A local average in the hard-core lattice gas on the stacked kagome lattice

The infinite stacked kagome lattice has sites A, B and C in each cell (x,y,z). The bonds are A–A(0,0,1), A–B, A–B(−1,0,0), A–C, A–C(0,−1,0), B–B(0,0,1), B–C, B–C(1,−1,0), C–C(0,0,1) and their translates, where a bare letter means cell 0. Each site holds n = 0 or 1 particles. The Boltzmann weight has a factor (1 − nᵢnⱼ) for each bond and (1/2)^nᵢ for each site. Bound ⟨nᵢ⟩ on site B, averaged over the lattice's symmetries, in any periodic Gibbs state.

Bounds are rounded outwards (lower ones down, upper ones up), and the gaps between them come from the printed numbers.

Averaging over lattice symmetries keeps a state Gibbs. In a Gibbs state any finite set of free sites has Boltzmann probabilities given its boundary (the Dobrushin–Lanford–Ruelle equations), but the boundary's distribution is unknown. So any quantity's average lies between its least and greatest conditional mean, and terms that average to zero by symmetry may be added to it first. The tables give these conditional means, with one boundary state for each distinct row of means, and in each ⟨X⟩ is the wanted average. Boundary states that break an exclusion, or leave the free sites no allowed state, cannot occur and are left out.

Let site 0 = A be free, with the boundary 1 = A(0,0,1), 2 = A(0,0,−1), 3 = B, 4 = B(−1,0,0), 5 = C, 6 = C(0,−1,0). Take X = n₀, Y = (n₁ + n₂ + n₃ + n₄ + n₅ + n₆)/6 and V = (n₁ + n₂)/2. By symmetry ⟨X⟩ = ⟨Y⟩ and ⟨X⟩ = ⟨V⟩.
boundary | odds 0:1 | X | Y | V | X − (2/3)(X − Y) | X − (3/5)(X − Y) + (1/5)(X − V)
000000 | 2:1 | 1/3 | 0 | 0 | 1/9 | 1/5
000001 | 1:0 | 0 | 1/6 | 0 | 1/9 | 0.100
000011 | 1:0 | 0 | 1/3 | 0 | 0.222 | 1/5
010000 | 1:0 | 0 | 1/6 | 1/2 | 1/9 | 0
010001 | 1:0 | 0 | 1/3 | 1/2 | 0.222 | 0.100
010011 | 1:0 | 0 | 1/2 | 1/2 | 0.333 | 1/5
110000 | 1:0 | 0 | 1/3 | 1 | 0.222 | 0
110001 | 1:0 | 0 | 1/2 | 1 | 0.333 | 0.100
110011 | 1:0 | 0 | 2/3 | 1 | 0.444 | 1/5
X − (2/3)(X − Y) is least at 000000, 000001 and 010000, so ⟨X⟩ ≥ 1/9. X − (3/5)(X − Y) + (1/5)(X − V) is greatest at 000000, 000011 and two other rows, so ⟨X⟩ ≤ 1/5.

Using every such identity gives a linear program for the boundary states' probabilities. Each row below adds one set of free sites, which replaces any that it contains. Gaps are relative to |⟨nᵢ⟩|, which is 0.141 at the last row's midpoint.
region added | unknowns | ⟨nᵢ⟩ ≥ | ⟨nᵢ⟩ ≤ | gap | time
each single site | 12 | 0.111 | 0.200 | 63% | 0.01 s
B(−1,0,0), A | 60 | 0.111 | 0.161 | 35% | 0.03 s
A, A(0,0,1) | 98 | 0.111 | 0.156 | 32% | 0.06 s
C(0,−1,0), B(−1,0,0), A | 90 | 0.115 | 0.151 | 26% | 0.06 s
A, B, A(1,0,0) | 381 | 0.125 | 0.150 | 18% | 0.4 s
B(−1,0,0), A, B(−1,0,1), A(0,0,1) | 685 | 0.134 | 0.148 | 9.9% | 0.9 s

In row 4, the range is [0.000, 0.201] from one region and its own symmetries alone, [0.111, 0.167] with identities between single sites and [0.115, 0.154] with those between pairs. With the weight (1/2)^(nᵢ) changed to w^(nᵢ), row 4 gives [0.084, 0.096] at w = 1/5, [0.102, 0.126] at w = 1/3, [0.123, 0.169] at w = 2/3 and [0.128, 0.180] at w = 4/5.